Nucleation of superconductivity at a surface in a stepped magnetic field

The linearized Ginzburg–Landau operator H = −∂²/∂x² + (−i∂/∂y − A(x))² + V(x) acts in the continuum half-plane, with ∂ψ/∂x = 0 at x = 0. The field B = A′ is 2 for 0 < x < 0.5 and 1 for x > 0.5, and A(0) = 0. V is 0.5 for 0 < x < 0.5, and otherwise 0. Enclose E, the bottom of the spectrum.

Bounds are rounded outwards (lower ones down, upper ones up), and the least values of G and the parabolas' minima are rounded down. Gaps come from the printed numbers.

Here A = 2x and x + 0.5 in turn. For ψ = e^(iky)f(x), the potential for f is (A − k)² + V, with lowest level E(k).

From above, take f = 6 + x − x² on 0 < x < 3, and 0 elsewhere.
x | ∫f² | ∫f′² | ∫Af² | ∫A²f²
0 to 0.5 | 1141/60 | 1/6 | 9251/960 | 21701/3360
0.5 to 3 | 625/12 | 125/6 | 11875/128 | 80625/448
The best k is ⟨A⟩ ≈ 1.44036, with energy 0.2954 + 2.6220 − 2.0746 + 0.1337 (the last from V), so E ≤ 0.977.

At k = 1.4, for any continuous F, expanding ∫(f′ + Ff)² ≥ 0 bounds E(k) by the least of G = F′ − F² + (A − 1.4)² + V.
x | F | G | least
0 to 0.25 | −0.56x | 1.9 − 5.6x + 3.6864x² | 0.730
0.25 to 0.5 | −0.16 + 0.08x | 2.5144 − 5.5744x + 3.9936x² | 0.725
0.5 to 0.75 | −0.48 + 0.72x | 1.2996 − 1.1088x + 0.4816x² | 0.738
0.75 to 1 | −0.54 + 0.8x | 1.3184 − 0.936x + 0.36x² | 0.742
1 to 1.25 | −0.58 + 0.84x | 1.3136 − 0.8256x + 0.2944x² | 0.741
1.25 to 1.5 | −0.58 + 0.84x | 1.3136 − 0.8256x + 0.2944x² | 0.734
1.5 to 1.75 | −0.58 + 0.84x | 1.3136 − 0.8256x + 0.2944x² | 0.737
1.75 to 2 | −0.51 + 0.8x | 1.3499 − 0.984x + 0.36x² | 0.730
above 2 | −0.91 + x | 0.9819 + 0.02x | 1.021
The boundary term has the right sign, as F(0) = 0 ≥ 0, so E(1.4) ≥ 0.725, against an uncertified estimate of 0.880.

Outside −2.5 ≤ k ≤ 3.5, |A − k| ≥ 2.5 for 0 ≤ x ≤ 0.5. Any zero of A − k then has 2.5 magnetic lengths of uniform field on each side. Cut out with Neumann ends, that oscillator starts above 0.98|B|, and the potential is higher everywhere else, so E(k) ≥ 0.98. In between, E(k) − k² is a minimum of functions linear in k, so it's concave and lies above its chords. Fine step potentials bound E(k) at each node:
k | E(k) ≥ | parabola below E back to the last node (rounded) | its minimum
−2.5 | 11.669 | – | –
1 | 0.938 | k² − 1.5660k + 1.5040 | 0.890 at 0.78
1.3 | 0.882 | k² − 2.4867k + 2.4247 | 0.878 at 1.24
1.44 | 0.881 | k² − 2.7471k + 2.7633 | 0.876 at 1.37
1.6 | 0.891 | k² − 2.9775k + 3.0950 | 0.878 at 1.49
1.8 | 0.916 | k² − 3.2750k + 3.5710 | 0.889 at 1.64
2.2 | 0.966 | k² − 3.8750k + 4.6510 | 0.897 at 1.94
2.8 | 0.996 | k² − 4.9500k + 7.0160 | 0.890 at 2.48
3.1 | 0.999 | k² − 5.8900k + 9.6480 | 0.974 at 2.95
3.5 | 0.999 | k² − 6.6000k + 11.8490 | 0.959 at 3.30
The weakest stretch, 1.3 to 1.44, gives E ≥ 0.876.

Finite elements at k = 1.389 give E ≤ 0.88045. Adding nodes where the bound is weakest, with each E(k) bounded to five places:
nodes | weakest k | lower | gap/max abs(B) | seconds
2 | 1.39 | −3.5 | 2.2 | 0.4
4 | 2.84 | 0.56 | 0.16 | 0.7
7 | 1.84 | 0.835 | 0.023 | 1
11 | 1.49 | 0.8789 | 7.8e-4 | 2
15 | 1.41 | 0.88026 | 9.5e-5 | 2
With 15 nodes, the parabolas stay above the unrounded upper bound outside [1.36, 1.44], so any minimizing k lies there.

At k = 1.389, ⟨x⟩ ≈ 0.95, ⟨(A − k)²⟩ ≈ 0.468 and E″ ≈ 0.61, and the regions hold 0.2608 and 0.7392 of the state (uncertified). The band dips at least 0.119 below the bulk Landau level 1. The commutator bound H ≥ B + V ≥ 1 is false here, as it omits a boundary term.